Where Temple's bound loses for ¹A₁, ³B₂ and ¹B₂ in two electrons on charges 3/2, 3/2, 3/2 and 1/2 (centred triangle, R = 1.5 bohr)

Two electrons move in the continuum around fixed point charges: X(2), X(3) and X(4) form an equilateral triangle, at a distance R from X(1) at its centre, where R = 1.5. In atomic units Ĥ = h₁ + h₂ + 1/r₁₂, with h = −∇²/2 − (3/2)/r_X(1) − (3/2)/r_X(2) − (3/2)/r_X(3) − (1/2)/r_X(4). Energies omit the Coulomb energy among the centres, (3/4)/1.5 + 2·(9/4)/1.5 + 2·(3/4)/2.598 + (9/4)/2.598 ≈ 4.943. The point group is C2v, with X(1) at (0, 0, 0.30), X(2) at (0, 1.30, −0.45), X(3) at (0, −1.30, −0.45) and X(4) at (0, 0, 1.80). In each of the sectors ¹A₁ (totally symmetric), ³B₂ (transforming like y) and ¹B₂, the levels are E₀ ≤ E₁ ≤ …, with each multiplet counted once. How is a trial function's residual spread over kinetic energy, and what does weighting it gain?

Bounds are rounded outwards (lower ones and ρ down, upper ones up), and gaps and percentages come from the printed numbers. Gaps, w and w·m are rounded up, and shares of ‖r‖² down.

Certified lower bounds on the levels of h include −3.537 (1a₁), −2.744 (1b₂), −2.329 (2a₁) and −1.390 (2b₂). Their sums bound the levels of Ĥ, as the repulsion is positive. Bazley's projection, 1/r₁₂ ≥ (Q r₁₂ Q)⁻¹ with Q spanned by the pairs of 42 orbitals, restores part of it:

sector | some low configurations without repulsion | Bazley's E₀ ≥ | Bazley's E₁ ≥
¹A₁ | (1a₁)² −7.074, 1a₁ 2a₁ −5.866, (1b₂)² −5.488 | −6.263 | −5.172
³B₂ | 1a₁ 1b₂ −6.281, 1b₂ 2a₁ −5.073, 1a₁ 2b₂ −4.927 | −5.761 | −4.609
¹B₂ | 1a₁ 1b₂ −6.281, 1b₂ 2a₁ −5.073, 1a₁ 2b₂ −4.927 | −5.527 | −4.524

For a normalized ψ of K symmetrized correlated Gaussians, λ = ⟨Ĥ⟩ is an upper bound and r = (Ĥ − λ)ψ is the residual. If λ < ρ ≤ E₁, then (Ĥ − E₀)(Ĥ − ρ) ≥ 0, which gives Temple's E₀ ≥ λ − ‖r‖²/(ρ − λ). Even with half its kinetic energy, h is certified to stay above −4.9. So with T the electrons' kinetic energy and any s > 0, Ĥ + c ≥ (T + s)/2 for c = 9.8 + s/2. Dividing the product by Ĥ + c discounts the residual's short wavelengths, and gives the weighted bound E₀ ≥ λ − μ(ρ + c)/(ρ − λ) for a certified μ ≥ 2⟨r|(T + s)⁻¹|r⟩. Both norms are rounded up far enough to cover the rounding of λ.

Both norms come from m(t) = ⟨r|exp(−tT)|r⟩, in which kinetic energies above about 1/t are damped: ‖r‖² = m(0), and μ must be at least 2∫exp(−st)m(t)dt over t > 0. That integrand is convex, so trapezoids overestimate it, and any μ ≥ Σ w·m will do. The weight w is exp(−st) times the lengths of the intervals beside t, with 2/s for the unbounded one. Each sector's first table has m for several bases, and that sum for the largest, all rounded up. Its second compares some smaller bases' gaps with their error, estimated by the height δ of their λ above the best one.

¹A₁ has ρ = −5.172, s = 2 and c = 10.8:

t | m, K = 16 | m, K = 64 | m, K = 256 | w | w·m
0 | 1.18 | 0.247 | 0.0449 | 5.00×10⁻⁶ | 2.25×10⁻⁷
5×10⁻⁶ | not computed | not computed | 0.00414 | 2.00×10⁻⁵ | 8.28×10⁻⁸
2×10⁻⁵ | not computed | not computed | 0.00159 | 9.50×10⁻⁵ | 1.52×10⁻⁷
0.0001 | not computed | 0.0354 | 0.000477 | 0.000480 | 2.29×10⁻⁷
0.0005 | 0.444 | 0.0142 | 0.000154 | 0.00190 | 2.93×10⁻⁷
0.002 | 0.192 | 0.00509 | 5.90×10⁻⁵ | 0.00947 | 5.59×10⁻⁷
0.01 | 0.0654 | 0.00142 | 1.88×10⁻⁵ | 0.0471 | 8.86×10⁻⁷
0.05 | 0.0165 | 0.000322 | 4.33×10⁻⁶ | 0.172 | 7.45×10⁻⁷
0.2 | 0.00266 | 5.40×10⁻⁵ | 6.03×10⁻⁷ | 0.637 | 3.85×10⁻⁷
1 | 0.000189 | 3.17×10⁻⁶ | 4.13×10⁻⁸ | 0.244 | 1.01×10⁻⁸

The sum is at most 3.57×10⁻⁶. With μ = 3.57×10⁻⁶ and λ = −6.2278148 the gap is 3.57×10⁻⁶·5.628/1.0558148 ≤ 0.0000191, against Temple's 0.0449/1.0558148 ≤ 0.0426. So E₀ ∈ [−6.2278339, −6.2278148].

K | λ | δ | ‖r‖² | μ | Temple gap/δ | weighted gap/δ
2 | −6.065 | 0.163 | 3.60 | 0.295 | 25 | 11
4 | −6.173 | 0.0548 | 2.88 | 0.111 | 53 | 11
8 | −6.207 | 0.0208 | 2.12 | 0.0435 | 98 | 11
16 | −6.2229 | 0.00491 | 1.18 | 0.0110 | 229 | 12
64 | −6.22771 | 0.000105 | 0.247 | 0.000275 | 2228 | 14

³B₂ has ρ = −4.609, s = 2 and c = 10.8:

t | m, K = 16 | m, K = 64 | m, K = 256 | w | w·m
0 | 0.991 | 0.217 | 0.0372 | 5.00×10⁻⁶ | 1.86×10⁻⁷
5×10⁻⁶ | not computed | not computed | 0.00248 | 2.00×10⁻⁵ | 4.96×10⁻⁸
2×10⁻⁵ | not computed | not computed | 0.00107 | 9.50×10⁻⁵ | 1.02×10⁻⁷
0.0001 | not computed | 0.0195 | 0.000335 | 0.000480 | 1.61×10⁻⁷
0.0005 | 0.275 | 0.00723 | 0.000107 | 0.00190 | 2.04×10⁻⁷
0.002 | 0.115 | 0.00286 | 4.22×10⁻⁵ | 0.00947 | 4.00×10⁻⁷
0.01 | 0.0408 | 0.000833 | 1.40×10⁻⁵ | 0.0471 | 6.60×10⁻⁷
0.05 | 0.00996 | 0.000205 | 2.96×10⁻⁶ | 0.172 | 5.10×10⁻⁷
0.2 | 0.00186 | 3.37×10⁻⁵ | 4.27×10⁻⁷ | 0.637 | 2.72×10⁻⁷
1 | 0.000141 | 2.28×10⁻⁶ | 2.82×10⁻⁸ | 0.244 | 6.89×10⁻⁹

The sum is at most 2.56×10⁻⁶. With μ = 2.56×10⁻⁶ and λ = −5.7514078 the gap is 2.56×10⁻⁶·6.191/1.1424078 ≤ 0.0000139, against Temple's 0.0372/1.1424078 ≤ 0.0326. So E₀ ∈ [−5.7514217, −5.7514078].

K | λ | δ | ‖r‖² | μ | Temple gap/δ | weighted gap/δ
4 | −5.700 | 0.0514 | 2.76 | 0.0934 | 49 | 10
8 | −5.736 | 0.0154 | 1.66 | 0.0309 | 96 | 11
16 | −5.7483 | 0.00311 | 0.991 | 0.00698 | 280 | 12
32 | −5.75087 | 0.000538 | 0.536 | 0.00129 | 873 | 13
64 | −5.751347 | 6.08×10⁻⁵ | 0.217 | 0.000169 | 3124 | 15

¹B₂ has ρ = −4.524, s = 2 and c = 10.8:

t | m, K = 16 | m, K = 64 | m, K = 256 | w | w·m
0 | 1.23 | 0.275 | 0.0496 | 5.00×10⁻⁶ | 2.48×10⁻⁷
5×10⁻⁶ | not computed | not computed | 0.00474 | 2.00×10⁻⁵ | 9.48×10⁻⁸
2×10⁻⁵ | not computed | not computed | 0.00184 | 9.50×10⁻⁵ | 1.75×10⁻⁷
0.0001 | not computed | 0.0346 | 0.000541 | 0.000480 | 2.60×10⁻⁷
0.0005 | 0.425 | 0.0120 | 0.000168 | 0.00190 | 3.20×10⁻⁷
0.002 | 0.173 | 0.00449 | 6.25×10⁻⁵ | 0.00947 | 5.92×10⁻⁷
0.01 | 0.0612 | 0.00144 | 2.12×10⁻⁵ | 0.0471 | 9.99×10⁻⁷
0.05 | 0.0157 | 0.000344 | 5.41×10⁻⁶ | 0.172 | 9.31×10⁻⁷
0.2 | 0.00307 | 5.55×10⁻⁵ | 8.29×10⁻⁷ | 0.637 | 5.29×10⁻⁷
1 | 0.000173 | 4.22×10⁻⁶ | 4.56×10⁻⁸ | 0.244 | 1.12×10⁻⁸

The sum is at most 4.16×10⁻⁶. With μ = 4.16×10⁻⁶ and λ = −5.4930794 the gap is 4.16×10⁻⁶·6.276/0.9690794 ≤ 0.0000270, against Temple's 0.0496/0.9690794 ≤ 0.0512. So E₀ ∈ [−5.4931064, −5.4930794].

K | λ | δ | ‖r‖² | μ | Temple gap/δ | weighted gap/δ
2 | −5.297 | 0.196 | 3.77 | 0.326 | 25 | 14
4 | −5.431 | 0.0621 | 3.28 | 0.123 | 58 | 14
8 | −5.469 | 0.0241 | 1.91 | 0.0433 | 84 | 12
16 | −5.4883 | 0.00478 | 1.23 | 0.0107 | 267 | 15
64 | −5.49297 | 0.000109 | 0.275 | 0.000274 | 2604 | 16

At most 2.72 m(t) of ‖r‖² can lie at kinetic energies T < 1/t, so the rest lies higher. That share is shown for the largest basis, using a lower bound on its ‖r‖². The table also gives the factors by which the error and the two norms fall as K grows, and the enclosure's width relative to the ionization energy (the ion's ground energy, from a separate trial function, less this level's upper bound: −3.534 + 6.227 = 2.693 for ¹A₁, −3.534 + 5.751 = 2.217 for ³B₂, −3.534 + 5.493 = 1.959 for ¹B₂).

sector | share of ‖r‖² | K | δ falls by | μ by | ‖r‖² by | width | seconds for the largest basis
¹A₁ | 1 − 2.72·0.00414/0.0448 ≥ 74% at T > 200000 | 8 → 64 | 198 | 158 | 8.6 | 0.00071% | 100
³B₂ | 1 − 2.72·0.00248/0.0370 ≥ 81% at T > 200000 | 16 → 64 | 51 | 41 | 4.6 | 0.00063% | 100
¹B₂ | 1 − 2.72·0.00474/0.0495 ≥ 73% at T > 200000 | 8 → 64 | 221 | 158 | 6.9 | 0.0014% | 110